Frustrating spins 1/2 on a triangular orthobicupola

All 12 sites have spin s = 1/2. H = Σ J Sᵢ·Sⱼ over 24 bonds:
J = 4 on 1–10, 2–10, 3–11, 4–11, 5–12, 6–12
J = −1 on 1–7, 3–8, 5–9, 10–11, 10–12, 11–12
J = x on 1–2, 1–6, 2–3, 2–7, 3–4, 4–5, 4–8, 5–6, 6–9, 7–8, 7–9, 8–9
As x rises from 0, bound the first point x* at which the ground state's total spin changes.

Bounds are rounded outwards (lower ones down, upper ones up), and the intercepts and slopes of the states' lines are rounded up. Percentages come from the printed bounds.

Write H = A + xB. For x ≤ 0, Lieb–Mattis applies to the sublattices {1…9} and {10,11,12}, of spins 9×1/2 = 9/2 and 3×1/2 = 3/2, so S = 3. Let E be the lowest energy with S = 3, and F that of the other 6 sectors. Certified diagonalization (<0.1 s) gives, at x = 0:
S | multiplets | energy ≥ | slope ⟨B⟩ ≤
0 | 132 | −12.488 | 0.183
1 | 297 | −12.530 | 0.552
2 | 275 | −12.606 | 1.203
3 | 154 | −12.697 | 2.457
4 | 54 | −7.169 | 2.746
5 | 11 | −1.430 | 2.922
6 | 1 | 4.499 | 3.001

Split B into solvable pieces, with S(…) summing spins:
  S₂·S(1,3,7) ≥ −(1/2)×(3/2 + 1) = −1.25; likewise S₄·S(3,5,8) and S₆·S(1,5,9)
  0.5 S(7,8,9)² ≥ 0.5×(1/2)×(3/2) = 0.375
Subtract the squares' s(s+1) terms, 1.5×0.75 = 1.125. So B ≥ −3×1.25 + 0.375 − 1.125 = −4.5. By Weyl, F ≥ −12.606 − 4.5x while E's state at x = 0 gives E ≤ −12.696 + 2.457x, so x* ≥ 0.09/6.957 ≥ 0.0129.

E and F are concave, so they lie above their chords and below their states' lines ⟨A⟩ + x⟨B⟩. The spin holds while one of E's lines is under F's chords, and has changed once one of F's lines is under E's chords. A coarse scan first finds the spin changed at x = 0.5, so start there.
x = 0.5: E ≥ −11.498 with line −12.661 + 2.329x, and F ≥ −12.441 (S = 0) with line −12.429 − 0.022x.
  −12.696 + 2.457x minus F's chord is −0.09 at 0 and 0.9735 at 0.5, so x* ≥ 0.5×0.09/1.0635 ≥ 0.042.
  S = 2's line from x = 0, −12.605 + 1.203x, minus E's chord is 0.092 at 0 and −0.5055 at 0.5, so x* ≤ 0.5×0.092/0.5975 ≤ 0.077.
x = 0.05: E ≥ −12.574 with line −12.696 + 2.447x, and F ≥ −12.547 (S = 2) with line −12.603 + 1.154x.
  [0, 0.05] is safe: at worst, at 0.05, −12.573 < −12.547.
  −12.696 + 2.447x minus F's chord is −0.02665 at 0.05 and 0.9685 at 0.5, so x* ≥ 0.05 + 0.45×0.02665/0.99515 ≥ 0.062.
  −12.603 + 1.154x minus E's chord is 0.0287 at 0.05 and −0.528 at 0.5, so x* ≤ 0.05 + 0.45×0.0287/0.5567 ≤ 0.074.
x = 0.08: E ≥ −12.5005 with line −12.6956 + 2.4406x, and F ≥ −12.5121 (S = 2) with line −12.6017 + 1.1224x.
  −12.6956 + 2.4406x minus F's chord is −0.02657 at 0.05 and 0.011748 at 0.08, so x* ≥ 0.05 + 0.03×0.02657/0.038318 ≥ 0.07080.
  −12.6017 + 1.1224x minus E's chord is 0.02842 at 0.05 and −0.011408 at 0.08, so x* ≤ 0.05 + 0.03×0.02842/0.039828 ≤ 0.07141.
x = 0.071: E ≥ −12.5225 with line −12.6958 + 2.4425x, and F ≥ −12.5222 (S = 2) with line −12.6025 + 1.1319x.
  [0.05, 0.071] is safe: at worst, at 0.071, −12.5223 < −12.5222.
  −12.6958 + 2.4425x minus F's chord is −0.0001825 at 0.071 and 0.0117 at 0.08, so x* ≥ 0.071 + 0.009×0.0001825/0.0118825 ≥ 0.07113.
  −12.6025 + 1.1319x minus E's chord is 0.0003649 at 0.071 and −0.011448 at 0.08, so x* ≤ 0.071 + 0.009×0.0003649/0.0118129 ≤ 0.07128.

So 0.07113 ≤ x* ≤ 0.07128. The width is 0.21% of the lower end, and Weyl's bound reached 18% of that end. To first order in x, S = 2 would cross at (−12.606 + 12.697)/(2.457 − 1.203) ≈ 0.0726. Classical spins start to cant near 0.160. Further diagonalization finds a ground state with S = 2 at x = 0.0715; S = 0 at x = 0.5, 1, 1.5, 2, 3 and 5; S = 1 at x = 10.